Building a superpotential for a Coulomb-plus-logarithmic potential for strangeonium, one function at a time

In the continuum in three dimensions, H = −2∇² + V(r), in GeV and GeV⁻¹, for two quarks of mass 0.5, with V(r) = −0.3/r + 0.6 ln r. Bound the lowest level E with ℓ = 0 and with ℓ = 1 by factorizing H. Errors are relative to the kinetic energy.

Bounds are rounded outwards (lower ones down, upper ones up). Errors come from the printed numbers, unless stated otherwise.

For ℓ = 0 and any φ(r), let A = d/dr − 1/r + φ. On reduced radial functions H = 2A†A + L, where L = V + 2(φ′ + 2φ/r − φ²), so E ≥ inf L (Barta), as A†A ≥ 0. If the solution of Au = 0 has a finite norm and energy, it gives the upper bound ⟨L⟩. Maximizing inf L is a convex problem. Of 27 candidate terms, each step adds the one that does best and can be rounded and proved in interval arithmetic, with near ties going to the shorter formula. A few of the others, picked by rank, are compared with it, using unrounded and uncertified optima. The tables give each step's bounds, L at a few radii, and the time to round and prove the lower bound. Errors are measured from the middle of the node count's interval.

1. Alone, a constant leaves an error of 35%. Using 1/(10 + r) instead would make it 1.6 times as large, and using e^(−0.1r) instead would make it 1.7 times as large. With φ = 0.4, L = 1.3/r − 0.32 + 0.6 ln r ≥ 0.743, tightest at r ≈ 2.2. Here u = r exp(−0.4r).
2. Adding 1/(5 + r) removes 94% of the error. That gain would be 96% as large with r e^(−0.1r), 89% with r/(100 + r²) and under 1% with 1/r. With φ = 0.83 − 3.236/(5 + r), L = 3.02/r − 1.3778 + 0.6 ln r − 12.944/(r(5 + r)) + 10.74352/(5 + r) − 14.471392/(5 + r)² ≥ 0.8614, tightest at r ≈ 1.6 and 6.3. Here u = r (5 + r)^(3.236) exp(−0.83r).
3. Adding r/√(1 + r²) removes 87% of the error. That gain would be 84% as large with r/(4 + r²), 58% with r e^(−0.5r) and under 1% with 1/r. With φ = 0.74 − 3.11/(5 + r) + 0.0735r/√(1 + r²), L = 2.66/r − 1.0952 + 0.6 ln r + 0.441/√(1 + r²) − 0.21756r/√(1 + r²) − 12.44/(r(5 + r)) + 9.2056/(5 + r) − 0.0108045r²/(1 + r²) + 0.91434r/((5 + r)√(1 + r²)) − 13.1242/(5 + r)² − 0.147r²/(1 + r²)^(3/2) ≥ 0.8675, tightest at r ≈ 1.9 and 4.4.
4. Adding r e^(−0.1r) removes 38% of the error. That gain would be 90% as large with r/√(25 + r²). With φ = 0.868 − 3.74/(5 + r) + 0.0643r/√(1 + r²) − 0.01814r e^(−0.1r), φ′ = 3.74/(5 + r)² + 0.0643/(1 + r²)^(3/2) + 0.001814(r − 10)e^(−0.1r) and L ≥ 0.86786, tightest at r ≈ 1.8 and 4.3.

A validated node count gives 0.86844627 < E < 0.86844628, with a kinetic energy near 0.363.
step | lower | error | upper | error | L(0.5) | L(1.6) | L(3) | L(5) | L(9) | time
1 | 0.743 | 35% | 0.888 | 5.4% | 1.864 | 0.775 | 0.773 | 0.906 | 1.143 | 9 ms
2 | 0.8614 | 1.9% | 0.86861 | 0.045% | 1.0144 | 0.8615 | 0.8655 | 0.8626 | 0.8669 | 40 ms
3 | 0.8675 | 0.26% | 0.8684524 | 0.0017% | 0.86820 | 0.86769 | 0.86786 | 0.86768 | 0.8812 | 0.1 s
4 | 0.86786 | 0.16% | 0.8684481 | 0.00050% | 0.86901 | 0.86792 | 0.86808 | 0.86798 | 0.87168 | 0.2 s

Refitting without one term multiplies the final unrounded error by 5.7 (a constant), 5.0 (1/(5 + r)), 11 (r/√(1 + r²)) and 1.6 (r e^(−0.1r)). At step 4 the dual optimum (uncertified), the lowest-energy distribution that these terms can't rule out, puts probabilities 0.0464, 0.3666, 0.5852 and 0.0018 at r ≈ 0.594, 1.79, 4.32 and 24.5. Its ⟨r⟩ ≈ 3.26 and ⟨V⟩ ≈ 0.505 compare with the true 3.28 and 0.506.

For ℓ = 1, L = V + 2(φ′ + 4φ/r − φ²).

1. Alone, a constant leaves an error of 19%. Using 1/(20 + r) instead would make it 1.5 times as large, and using e^(−0.05r) instead would make it 1.7 times as large. With φ = 0.4, L = 2.9/r − 0.32 + 0.6 ln r ≥ 1.225, tightest at r ≈ 4.8. Here u = r² exp(−0.4r).
2. Adding 1/(10 + r) removes 95% of the error. That gain would be 99% as large with e^(−0.2r). With φ = 0.833 − 6.66/(10 + r), L = 6.364/r − 1.387778 + 0.6 ln r − 53.28/(r(10 + r)) + 22.19112/(10 + r) − 75.3912/(10 + r)² ≥ 1.2839, tightest at r ≈ 4.1. Here u = r² (10 + r)^(6.66) exp(−0.833r).
3. Adding r/√(4 + r²) removes 93% of the error. That gain would be 87% as large with 1/(2 + r). With φ = 0.725 − 6.4/(10 + r) + 0.09443r/√(4 + r²), L = 5.5/r − 1.05125 + 0.6 ln r + 0.9443/√(4 + r²) − 0.273847r/√(4 + r²) − 51.2/(r(10 + r)) + 18.56/(10 + r) − 0.0178340498r²/(4 + r²) + 2.417408r/((10 + r)√(4 + r²)) − 69.12/(10 + r)² − 0.18886r²/(4 + r²)^(3/2) ≥ 1.2869, tightest at r ≈ 1.2, 4.1 and 8.5.

A validated node count gives 1.287122068 < E < 1.287122069, with a kinetic energy near 0.330.
step | lower | error | upper | error | L(2) | L(3.6) | L(5.6) | L(8.2) | L(10) | time
1 | 1.225 | 19% | 1.298 | 3.3% | 1.546 | 1.254 | 1.232 | 1.296 | 1.352 | 10 ms
2 | 1.2839 | 0.98% | 1.287199 | 0.023% | 1.3158 | 1.2844 | 1.2851 | 1.2855 | 1.2849 | 40 ms
3 | 1.2869 | 0.067% | 1.28712246 | 0.00012% | 1.28834 | 1.28696 | 1.28705 | 1.28692 | 1.28714 | 0.1 s

At step 3 the dual optimum (uncertified), the lowest-energy distribution that these terms can't rule out, puts probabilities 0.014, 0.559 and 0.427 at r ≈ 1.18, 4.03 and 8.49. Its ⟨r⟩ ≈ 5.89 and ⟨V⟩ ≈ 0.957 compare with the true 5.89 and 0.957.

These factorizations alone put the excitation energy between 0.41845 and 0.41927.